The bottom of a frustrated band on an infinite decorated chain of three sites per cell

The operator cᵢ† puts a particle on site i. H is the sum of h over all shifts of the site numbers by multiples of 3. Enclose the lowest one-particle energy E₀ for
  (a) h = (c₁†c₂ − c₁†c₄ − c₁†c₅ − c₂†c₃ + c₂†c₄ − c₂†c₆ + h.c.)
  (b) h = (−2c₁†c₂ + c₁†c₄ − 2c₁†c₅ + c₂†c₃ + c₂†c₄ − 2c₂†c₆ + h.c.) + 2c₃†c₃
  (c) h = (−c₁†c₂ + c₁†c₄ + 2c₁†c₅ + 2c₂†c₃ + c₂†c₄ + 2c₂†c₆ + h.c.) + c₁†c₁ + c₃†c₃
  (d) h = (−2c₁†c₂ − 2c₁†c₄ − 2c₁†c₅ − 2c₂†c₃ − 2c₂†c₄ + c₂†c₆ + h.c.) + c₁†c₁ + c₂†c₂ + c₃†c₃

Bounds, including intermediate ones, are rounded outwards (lower ones down, upper ones up). Percentages come from the rounded numbers as printed.

(a) For amplitudes that gain a phase z = exp(ik) per cell, H becomes
  [−z − z⁻¹, 1 − z + z⁻¹, 0]
  [1 − z⁻¹ + z, 0, −1 − z]
  [0, −1 − z⁻¹, 0]
Making every hopping negative can only lower E₀, as replacing ψ by |ψ| shows. The least ratio Hψ/ψ of any positive ψ is then a lower bound (Barta). With all hoppings negative and z = 1, (7, 6, 3) goes to (−32, −27, −12), so E₀ ≥ −32/7 ≥ −4.58.

With the true signs, and x = cos k in [−1, 1], the leading minors of H + 3.1 are
  −2x + 3.1 ≥ 1.1, least at x = 1
  4x² − 6.2x + 4.61 ≥ 2.2075, least at x = 0.775
  16.4x² − 21.42x + 8.091 ≥ 1.0968, least at x ≈ 0.653
The last is never negative and the others are positive, so by Sylvester's criterion E₀ ≥ −3.1. But det(H + 3) = 16x² − 20x + 6 is −0.24 at x = 0.6, so a level lies below −3.

Hence −3.1 ≤ E₀ ≤ −3, a gap of 3.3% of the upper bound's depth below the spectrum's mean (at 0). Numerically (uncertified) E₀ ≈ −3.0193, so the lower bound has 81% of the slack.

(b) Now H(z) is
  [z + z⁻¹, −2 − 2z + z⁻¹, 0]
  [−2 − 2z⁻¹ + z, 0, 1 − 2z]
  [0, 1 − 2z⁻¹, 2]
With all hoppings negative and z = 1, (9, 8, 3) goes to (−58, −54, −18), so E₀ ≥ −27/4 = −6.75.

With the true signs, the leading minors of H + 4.2 are
  2x + 4.2 ≥ 2.2, least at x = −1
  8x² + 4.4x + 4.64 ≥ 4.035, least at x = −0.275
  57.6x² + 34.08x + 7.768 ≥ 2.727, least at x ≈ −0.296
So E₀ ≥ −4.2. But det(H + 4.1) = 56.8x² + 32.02x + 2.741 is −1.753 at x = −0.3, so a level lies below −4.1.

Hence −4.2 ≤ E₀ ≤ −4.1, a gap of 2.1% of the upper bound's depth below the spectrum's mean (at 2/3). Numerically E₀ ≈ −4.1401, so the lower bound has 60% of the slack.

(c) Now H(z) is
  [1 + z + z⁻¹, −1 + 2z + z⁻¹, 0]
  [−1 + 2z⁻¹ + z, 0, 2 + 2z]
  [0, 2 + 2z⁻¹, 1]
With all hoppings negative and z = 1, (4, 5, 3) goes to (−24, −28, −17), so E₀ ≥ −6.

With the true signs, the leading minors of H + 4.6 are
  2x + 5.6 ≥ 3.6, least at x = −1
  −8x² + 15.2x + 23.76 ≥ 0.56, least at x = −1
  −60.8x² + 24.32x + 88.256 ≥ 3.136, least at x = −1
So E₀ ≥ −4.6. But det(H + 4.5) = −60x² + 22.5x + 81.125 is −1.375 at x = −1, so a level lies below −4.5.

Hence −4.6 ≤ E₀ ≤ −4.5, a gap of 1.9% of the upper bound's depth below the spectrum's mean (at 2/3). Numerically E₀ ≈ −4.5311, so the lower bound has 69% of the slack.

(d) Now H(z) is
  [1 − 2z − 2z⁻¹, −2 − 2z − 2z⁻¹, 0]
  [−2 − 2z⁻¹ − 2z, 1, −2 + z]
  [0, −2 + z⁻¹, 1]
With all hoppings negative and z = 1, (4, 3, 1) goes to (−30, −24, −8), so E₀ ≥ −8.

With the true signs, the leading minors of H + 7.4 are
  −4x + 8.4 ≥ 4.4, least at x = 1
  −16x² − 49.6x + 66.56 ≥ 0.96, least at x = 1
  −150.4x² − 363.04x + 517.104 ≥ 3.664, least at x = 1
So E₀ ≥ −7.4. But det(H + 7.3) = −148.8x² − 355.16x + 497.087 is −6.873 at x = 1, so a level lies below −7.3.

Hence −7.4 ≤ E₀ ≤ −7.3, a gap of 1.2% of the upper bound's depth below the spectrum's mean (at 1). Numerically E₀ ≈ −7.3657, so the upper bound has 66% of the slack.